Critical couplings of the tail 1/r⁶ − 1/r⁸ outside a hard core in four dimensions, from Birman–Schwinger traces

In the continuum in four dimensions, H = −∇² − g v(r) (ħ = 1, mass ½), with v(r) = 1/r⁶ − 1/r⁸ outside a hard core at r = 1, where the wavefunction vanishes. Bound states with ℓ = 0 appear at couplings g₁ < g₂ < …. Bound the first two from the sums Tₙ = Σⱼ gⱼ⁻ⁿ, then repeat for ℓ = 1 and for ℓ = 2.

Bounds are rounded outwards (lower ones down, upper ones up). Percentages come from the printed numbers.

At zero energy the decaying radial function is f/r², with f″ − f′/r = −g v f and f(∞) = 1. It fits the core when the Jost function D(g) = f(1) vanishes. In f = Σ(−g)ⁿfₙ, with f₀ = 1, the step from v fₙ to fₙ₊₁ turns r^(−p) into r^(2−p)/((p − 2)p). With D = Σ(−g)ⁿdₙ:

v f₀ = 1/r⁶ − 1/r⁸
f₁ = 1/(24r⁴) − 1/(48r⁶)
d₁ = 1/24 − 1/48 = 1/48 ≈ 0.02083333
v f₁ = 1/(24r¹⁰) − 1/(16r¹²) + 1/(48r¹⁴)
f₂ = 1/(1920r⁸) − 1/(1920r¹⁰) + 1/(8064r¹²)
d₂ = 1/1920 − 1/1920 + 1/8064 = 1/8064 ≈ 0.0001240079
v f₂ = 1/(1920r¹⁴) − 1/(960r¹⁶) + 13/(20160r¹⁸) − 1/(8064r²⁰)
f₃ = 1/(322560r¹²) − 1/(215040r¹⁴) + 13/(5806080r¹⁶) − 1/(2903040r¹⁸)
d₃ = 1/322560 − 1/215040 + 13/5806080 − 1/2903040 = 1/2903040 ≈ 3.444665×10⁻⁷
d₄ = 1/1811496960, d₅ = 1/1739037081600, d₆ ≈ 4.203442×10⁻¹⁶

Decimals are shown rounded, and later steps use unrounded values. D is the determinant Π(1 − g/gⱼ) of a positive kernel, so T₁ = d₁, T₂ = d₁T₁ − 2d₂, and so on by Newton's identities:

T₂ = 1/2304 − 1/4032 = 1/5376 ≈ 0.00018601190
T₃ = 1/258048 − 1/387072 + 1/967680 = 1/430080 ≈ 2.3251488×10⁻⁶
T₄ = 1/20643840 − 1/43352064 + 1/139345920 − 1/452874240 = 19/626196480 ≈ 3.0341914×10⁻⁸
T₅ ≈ 3.9923572×10⁻¹⁰, T₆ ≈ 5.2624821×10⁻¹²

Positivity means Tₙ^(−1/n) < g₁ < Tₙ₋₁/Tₙ. By Bonferroni's inequalities, the first zero of D cut off at order n is a lower bound for odd n and an upper one for even n. A validated node count gives 75.825062 < g₁ < 75.825063, and brackets give each printed bound's relative error, from the middle of that interval.

n | Tₙ^(−1/n) | Tₙ₋₁/Tₙ | zero at order n
1 | 48.0 (37%) | none | 48.0 (37%)
2 | 73.3 (3.3%) | 112.0 (48%) | none
3 | 75.48 (0.46%) | 80.0 (5.5%) | 73.7 (2.8%)
4 | 75.768 (0.075%) | 76.64 (1.1%) | 76.03 (0.27%)
5 | 75.814 (0.015%) | 76.00 (0.23%) | 75.814 (0.015%)
6 | 75.8231 (0.0026%) | 75.865 (0.053%) | 75.82552 (0.00060%)

Four traces also define a 2×2 Ritz problem, (T₁ − gT₂)(T₃ − gT₄) = (T₂ − gT₃)², or g² − 840g + 58240 = 0. Its roots G₁ ≈ 76.256 and G₂ ≈ 763.74 give g₁ ≤ 76.26, 1.9 times closer than T₃/T₄, and g₂ ≤ 764. Taking G₂⁻⁴ ≈ 2.94×10⁻¹² out of T₄ raises that trace's bound from 75.7685 to g₁ ≥ 75.7704, which removes 3.4% of its error. Taking G₁⁻² ≈ 0.00017197 out of T₂ gives g₂ ≥ 266, which is 19% below the node count's g₂ ≈ 327.55.

For ℓ = 1, the divisor is (p − 2)(p + 2):
v f₀ = 1/r⁶ − 1/r⁸
f₁ = 1/(32r⁴) − 1/(60r⁶)
d₁ = 1/32 − 1/60 = 7/480 ≈ 0.01458333
v f₁ = 1/(32r¹⁰) − 23/(480r¹²) + 1/(60r¹⁴)
f₂ = 1/(3072r⁸) − 23/(67200r¹⁰) + 1/(11520r¹²)
d₂ = 1/3072 − 23/67200 + 1/11520 = 113/1612800 ≈ 0.00007006448
d₃ ≈ 1.671194×10⁻⁷, d₄ ≈ 2.380304×10⁻¹⁰
T₂ = 49/230400 − 113/806400 = 13/179200 ≈ 0.00007254464
T₃ = 13/12288000 − 113/110592000 + 59771/119218176000 = 21361/39739392000 ≈ 5.375271×10⁻⁷
T₄ ≈ 7.838937×10⁻⁹ − 5.082803×10⁻⁹ + 2.437158×10⁻⁹ − 9.521217×10⁻¹⁰ ≈ 4.241170×10⁻⁹
Then g² − 1219.701g + 137480.4 = 0, so 123.92 ≤ g₁ ≤ 125.7 and, from T₂, 329 ≤ g₂ ≤ 1095.

For ℓ = 2, the divisor is (p − 2)(p + 4):
v f₀ = 1/r⁶ − 1/r⁸
f₁ = 1/(40r⁴) − 1/(72r⁶)
d₁ = 1/40 − 1/72 = 1/90 ≈ 0.01111111
v f₁ = 1/(40r¹⁰) − 7/(180r¹²) + 1/(72r¹⁴)
f₂ = 1/(4480r⁸) − 7/(28800r¹⁰) + 1/(15552r¹²)
d₂ = 1/4480 − 7/28800 + 1/15552 = 121/2721600 ≈ 0.00004445914
d₃ ≈ 9.247685×10⁻⁸, d₄ ≈ 1.181117×10⁻¹⁰
T₂ = 1/8100 − 121/1360800 = 47/1360800 ≈ 0.00003453851
T₃ = 47/122472000 − 121/244944000 + 167441/603542016000 ≈ 1.672013×10⁻⁷
T₄ ≈ 1.85779204×10⁻⁹ − 1.53555237×10⁻⁹ + 1.02752060×10⁻⁹ − 4.7244671×10⁻¹⁰ ≈ 8.773136×10⁻¹⁰
Then g² − 1694.385g + 283552.9 = 0, so 183.75 ≤ g₁ ≤ 188.3 and, from T₂, 397 ≤ g₂ ≤ 1507.

In these two cases node counts give g₁ ≈ 124.16 and 184.47, and g₂ ≈ 422.12 and 529.11, so g₂/g₁ goes from 4.32 to 3.40 and 2.87. Bargmann's 1/T₁ now falls short of g₁ by 45% and 51%, and T₂^(−1/2) by 5.4% and 7.8%. Since 188.3 < 266, the first ℓ = 2 level binds before the second ℓ = 0 level.